From DQG towards DQG+T1+T2, one inequality at a time: isothiazole (C₃H₃NS) with C2–H2 at 1.8 Å, (8e, 8o)

The model geometry is planar Cs, with these bond lengths in Å: C1–C2 1.41; C1–C3 1.36; C2–N 1.31; N–S 1.63; C3–S 1.71; C1–H1 1.07; C2–H2 1.08; C3–H3 1.07. Angles: C3–C1–C2 110°, N–C2–C1 116°, H1–C1–C2 125°, H2–C2–C1 125°, H3–C3–C1 129°. From there C2–H2 is set to 1.8 Å, the pieces moving rigidly. H is the Coulomb Hamiltonian of 8 electrons in the 8 natural orbitals of a ¹A′ CASSCF/6-31G solution, with 18 inner orbitals (15 a′, 3 a″) kept full. This finite model is defined by its integrals in double precision, and its lower bounds say nothing about the continuum.

Orbitals (Cs labels; main atomic weights):
1 (a′): σ(C2–N); N 2p 53%, C2 2p 26%
2 (a′): σ(N–S); N 2p 51%, S 3p 37%
3 (a″): π(C2–N); N 2p 57%, C2 2p 38%
4 (a′): σ(C2–H2); H2 1s 48%, C2 2p 37%
5 (a′): σ*(C2–H2); H2 1s 52%, C2 2p 30%
6 (a″): π*(C2–N); C2 2p 45%, N 2p 40%
7 (a′): σ*(N–S); S 3p 39%, N 2p 31%
8 (a′): σ*(C2–N); C2 2p 33%, N 2p 32%, C2 2s 18%

The determinant Φ with occupations |22220000⟩ lies at −567.0039 hartree. E is H's lowest singlet eigenvalue, in millihartree (mEh) from there, and −E will be called the correlation energy. Starting from the DQG lower bound, how much does each short violated inequality of type T1 or T2 buy?

Energy bounds are rounded outwards (lower ones down, upper ones up). The gaps and percentages that follow come from the printed numbers.

⟨H⟩ is linear in the one- and two-electron density matrices (the moments), so its minimum under conditions that every state obeys is a lower bound, here certified in interval arithmetic. The minimizing moments are called the optimum. With annihilators a, occupations n = a†a and their total N, ⟨B†B⟩ ≥ 0 for any linear combination B of monomials aa (D), a†a† (Q) or a†a (G). For aaa (T1) or a†aa (T2), the three-electron terms cancel in ⟨B†B + BB†⟩ ≥ 0. The moments are spin-invariant, and obey the sum rules ⟨X(N − 8)⟩ = ⟨XS_z⟩ = 0 for X = 1 or a†a.

Full CI (924 ¹A′ functions) gives a state Ψ with the leading weights |22220000⟩ 0.878, |22202000⟩ 0.063, |22020200⟩ 0.020, |12120101⟩ 0.0070, |20220020⟩ 0.0062, |21120110⟩ 0.0038 and occupations 1.978, 1.972, 1.935, 1.860, 0.140, 0.065, 0.027, 0.022. Ψ proves E ≤ −146.127 and is numerically exact, so a lower bound's gap to that is its own slack. DQG gives E ≥ −158.38, a gap of 8.4% of the correlation energy, and DQG+T1+T2 gives E ≥ −146.729 (0.41%, in 4.0 s). Each step below finds a few monomials that expose a violation in the last optimum, imposes the condition on all their combinations (a small block of its matrix), and minimizes again. Progress is given as a share of the way from DQG to DQG+T1+T2. Moments are uncertified, and those of the DQG optimum include the occupations 1.975, 1.966, 1.922, 1.854, 0.147, 0.077, 0.033, 0.025.

Step 1. The optimum violates T2 on orbitals 3 [π(C2–N)], 4 [σ(C2–H2)], 5 [σ*(C2–H2)] and 6 [π*(C2–N)]. Take B₁ = a†₃↓a₆↑a₄↑ and B₂ = a†₄↓a₅↑a₄↑ (braces are anticommutators).
rounded mean of | Ψ | DQG
{B₁†, B₁} = (1−n₃↓)n₄↑n₆↑ + n₃↓(1−n₄↑)(1−n₆↑) = n₃↓ − n₃↓n₄↑ − n₃↓n₆↑ + n₄↑n₆↑ | 0.087 | 0.083
{B₂†, B₂} = n₄↑(1−n₄↓)n₅↑ + (1−n₄↑)n₄↓(1−n₅↑) | 0.003 | 0.001
{B₁†, B₂} = −[n₄↑ + (1−n₄↑)]a†₄↓a†₆↑a₅↑a₃↓ = −a†₄↓a†₆↑a₅↑a₃↓ | −0.013 | −0.023
In the last column the cross term's size exceeds the Cauchy–Schwarz limit √(0.083×0.001) = 0.009. For B = B₁ + 3B₂, ⟨B†B + BB†⟩ = 0.083 + 9×0.001 − 6×0.023 = −0.046, against 0.036 in Ψ. Then E ≥ −157.66, up by 0.72, and 6.2% of the way.

Step 2. The optimum violates T2 on orbitals 3 [π(C2–N)], 4 [σ(C2–H2)], 5 [σ*(C2–H2)] and 6 [π*(C2–N)]. Take B₁ = a†₆↓a₅↑a₃↑ and B₂ = a†₅↓a₅↑a₄↑.
rounded mean of | Ψ | after step 1
{B₁†, B₁} = n₃↑n₅↑(1−n₆↓) + (1−n₃↑)(1−n₅↑)n₆↓ = n₆↓ + n₃↑n₅↑ − n₃↑n₆↓ − n₅↑n₆↓ | 0.0869 | 0.0862
{B₂†, B₂} = n₄↑n₅↑(1−n₅↓) + (1−n₄↑)(1−n₅↑)n₅↓ | 0.0032 | 0.0014
{B₁†, B₂} = −[n₅↑ + (1−n₅↑)]a†₃↑a†₅↓a₆↓a₄↑ = −a†₃↑a†₅↓a₆↓a₄↑ | −0.0125 | −0.0184
In the last column the cross term's size exceeds the Cauchy–Schwarz limit √(0.0862×0.0014) = 0.0110. For B = B₁ + 4B₂, ⟨B†B + BB†⟩ = 0.0862 + 16×0.0014 − 8×0.0184 = −0.0386, against 0.0381 in Ψ. Then E ≥ −157.55, up by 0.11, and 7.1% of the way.

Step 3. The optimum violates T2 on orbitals 2 [σ(N–S)], 3 [π(C2–N)], 4 [σ(C2–H2)] and 5 [σ*(C2–H2)]. Take B₁ = a†₃↓a₅↑a₂↑ and B₂ = a†₃↓a₅↑a₄↑.
rounded mean of | Ψ | after step 2
{B₁†, B₁} = n₂↑(1−n₃↓)n₅↑ + (1−n₂↑)n₃↓(1−n₅↑) = n₃↓ − n₂↑n₃↓ + n₂↑n₅↑ − n₃↓n₅↑ | 0.0124 | 0.0073
{B₂†, B₂} = (1−n₃↓)n₄↑n₅↑ + n₃↓(1−n₄↑)(1−n₅↑) | 0.0011 | −0.0003
{B₁†, B₂} = [(1−n₃↓)n₅↑ − n₃↓(1−n₅↑)]a†₂↑a₄↑ = −(n₃↓ − n₅↑)a†₂↑a₄↑ | 0.0019 | 0.0040
The last column's −0.0003 for B₂ is already impossible, and the cross term makes it worse. For B = B₁ − 2B₂, ⟨B†B + BB†⟩ = 0.0073 − 4×0.0003 − 4×0.0040 = −0.0099, against 0.0092 in Ψ. Then E ≥ −157.50, up by 0.05, and 7.6% of the way.

Step 4. The optimum violates T2 on orbitals 4 [σ(C2–H2)], 5 [σ*(C2–H2)] and 6 [π*(C2–N)]. Take B₁ = a†₅↓a₆↑a₄↑ and B₂ = a†₆↓a₅↑a₄↑.
rounded mean of | Ψ | after step 3
{B₁†, B₁} = n₄↑(1−n₅↓)n₆↑ + (1−n₄↑)n₅↓(1−n₆↑) = n₅↓ − n₄↑n₅↓ + n₄↑n₆↑ − n₅↓n₆↑ | 0.0929 | 0.0936
{B₂†, B₂} = n₄↑n₅↑(1−n₆↓) + (1−n₄↑)(1−n₅↑)n₆↓ | 0.0010 | −0.0002
{B₁†, B₂} = −[n₄↑ + (1−n₄↑)]a†₆↑a†₆↓a₅↓a₅↑ = −a†₆↑a†₆↓a₅↓a₅↑ | −0.0026 | −0.0128
The last column's −0.0002 for B₂ is already impossible, and the cross term makes it worse. For B = B₁ + 5B₂, ⟨B†B + BB†⟩ = 0.0936 − 25×0.0002 − 10×0.0128 = −0.0394, against 0.0919 in Ψ. Then E ≥ −157.45, up by 0.05, and 8.0% of the way.

Step 5. The optimum violates T1 on orbitals 3 [π(C2–N)], 4 [σ(C2–H2)], 5 [σ*(C2–H2)] and 6 [π*(C2–N)]. Take B₁ = a₆↓a₆↑a₄↑, B₂ = a₆↑a₅↓a₃↑ and B₃ = a₅↓a₅↑a₄↑.
rounded mean of | Ψ | after step 4
{B₁†, B₁} = n₄↑n₆↑n₆↓ + (1−n₄↑)(1−n₆↑)(1−n₆↓) = 1 − n₄↑ − n₆↑ − n₆↓ + n₄↑n₆↑ + n₄↑n₆↓ + n₆↑n₆↓ | 0.0864 | 0.0858
{B₂†, B₂} = n₃↑n₅↓n₆↑ + (1−n₃↑)(1−n₅↓)(1−n₆↑) | 0.0030 | 0.0039
{B₃†, B₃} = n₄↑n₅↑n₅↓ + (1−n₄↑)(1−n₅↑)(1−n₅↓) | 0.0007 | 0.0006
{B₁†, B₂} = −[n₆↑ + (1−n₆↑)]a†₄↑a†₆↓a₅↓a₃↑ = −a†₄↑a†₆↓a₅↓a₃↑ | −0.0125 | −0.0177
{B₁†, B₃} = [n₄↑ + (1−n₄↑)]a†₆↑a†₆↓a₅↓a₅↑ = a†₆↑a†₆↓a₅↓a₅↑ | 0.0026 | 0.0100
{B₂†, B₃} = −[n₅↓ + (1−n₅↓)]a†₃↑a†₆↑a₅↑a₄↑ = −a†₃↑a†₆↑a₅↑a₄↑ | −0.0004 | 0.0006
For B = B₁ + 3B₂ − 3B₃, the last column gives ⟨B†B + BB†⟩ = 0.0858 + 9×0.0039 + 9×0.0006 − 6×0.0177 − 6×0.0100 − 18×0.0006 = −0.0507, against 0.0363 in Ψ. Then E ≥ −157.34, up by 0.11, and 8.9% of the way.

Step 6. The optimum violates T1 on orbitals 2 [σ(N–S)], 3 [π(C2–N)], 6 [π*(C2–N)] and 7 [σ*(N–S)]. Take B₁ = a₇↓a₃↑a₂↑ and B₂ = a₆↑a₃↓a₃↑.
rounded mean of | Ψ | after step 5
{B₁†, B₁} = n₂↑n₃↑n₇↓ + (1−n₂↑)(1−n₃↑)(1−n₇↓) = 1 − n₂↑ − n₃↑ − n₇↓ + n₂↑n₃↑ + n₂↑n₇↓ + n₃↑n₇↓ | 0.0040 | 0.0031
{B₂†, B₂} = n₃↑n₃↓n₆↑ + (1−n₃↑)(1−n₃↓)(1−n₆↑) | 0.0006 | −0.0003
{B₁†, B₂} = −[n₃↑ + (1−n₃↑)]a†₂↑a†₇↓a₆↑a₃↓ = −a†₂↑a†₇↓a₆↑a₃↓ | −0.0003 | −0.0022
The last column's −0.0003 for B₂ is already impossible, and the cross term makes it worse. For B = B₁ + 2B₂, ⟨B†B + BB†⟩ = 0.0031 − 4×0.0003 − 4×0.0022 = −0.0069, against 0.0052 in Ψ. Then E ≥ −157.31, up by 0.03, and 9.2% of the way.

Step 7. The optimum violates T2 on orbitals 4 [σ(C2–H2)], 5 [σ*(C2–H2)], 6 [π*(C2–N)] and 7 [σ*(N–S)]. Take B₁ = a†₆↓a₇↑a₄↑ and B₂ = a†₆↓a₅↑a₄↑.
rounded mean of | Ψ | after step 6
{B₁†, B₁} = n₄↑(1−n₆↓)n₇↑ + (1−n₄↑)n₆↓(1−n₇↑) = n₆↓ − n₄↑n₆↓ + n₄↑n₇↑ − n₆↓n₇↑ | 0.0125 | 0.0070
{B₂†, B₂} = n₄↑n₅↑(1−n₆↓) + (1−n₄↑)(1−n₅↑)n₆↓ | 0.0010 | 0.0004
{B₁†, B₂} = [n₄↑(1−n₆↓) − (1−n₄↑)n₆↓]a†₇↑a₅↑ = (n₄↑ − n₆↓)a†₇↑a₅↑ | −0.0007 | −0.0036
In the last column the cross term's size exceeds the Cauchy–Schwarz limit √(0.0070×0.0004) = 0.0017. For B = B₁ + 2B₂, ⟨B†B + BB†⟩ = 0.0070 + 4×0.0004 − 4×0.0036 = −0.0058, against 0.0137 in Ψ. Then E ≥ −157.29, up by 0.02, and 9.4% of the way.

Step 8. The optimum violates T1 on orbitals 1 [σ(C2–N)], 3 [π(C2–N)], 4 [σ(C2–H2)] and 6 [π*(C2–N)]. Take B₁ = a₆↑a₃↑a₁↑ and B₂ = a₆↑a₄↑a₃↑.
rounded mean of | Ψ | after step 7
{B₁†, B₁} = n₁↑n₃↑n₆↑ + (1−n₁↑)(1−n₃↑)(1−n₆↑) = 1 − n₁↑ − n₃↑ − n₆↑ + n₁↑n₃↑ + n₁↑n₆↑ + n₃↑n₆↑ | 0.0014 | 0.0012
{B₂†, B₂} = n₃↑n₄↑n₆↑ + (1−n₃↑)(1−n₄↑)(1−n₆↑) | 0.0010 | −0.0001
{B₁†, B₂} = −[n₃↑n₆↑ − (1−n₃↑)(1−n₆↑)]a†₁↑a₄↑ = (1 − n₃↑ − n₆↑)a†₁↑a₄↑ | −0.0003 | −0.0017
The last column's −0.0001 for B₂ is already impossible, and the cross term makes it worse. For B = B₁ + B₂, ⟨B†B + BB†⟩ = 0.0012 − 0.0001 − 2×0.0017 = −0.0023, against 0.0018 in Ψ. Then E ≥ −157.28, up by 0.01, and 9.4% of the way.

Some later steps, taken in the same way:
step | type | the block's lowest eigenvalue | E ≥ | of the way | gap over −E
10 | T1 | −0.0010 | −157.22 | 10% | 7.6%
15 | T1 | −0.0015 | −157.07 | 11% | 7.5%
20 | T1 | −0.0011 | −156.93 | 12% | 7.4%
30 | T1 | −0.00098 | −156.68 | 15% | 7.2%
40 | T1 | −0.0014 | −156.42 | 17% | 7.0%

At step 10, withdrawing the block of step 1, 2, 3, 4, 5, 6, 7 or 8 would cost 0.09, 0.17, 0.06, under 0.01, 0.13, 0.04, 0.02 or 0.04 mEh. After step 40, the whole matrices still have an eigenvalue of −0.0064 in T1 and −0.0099 in T2.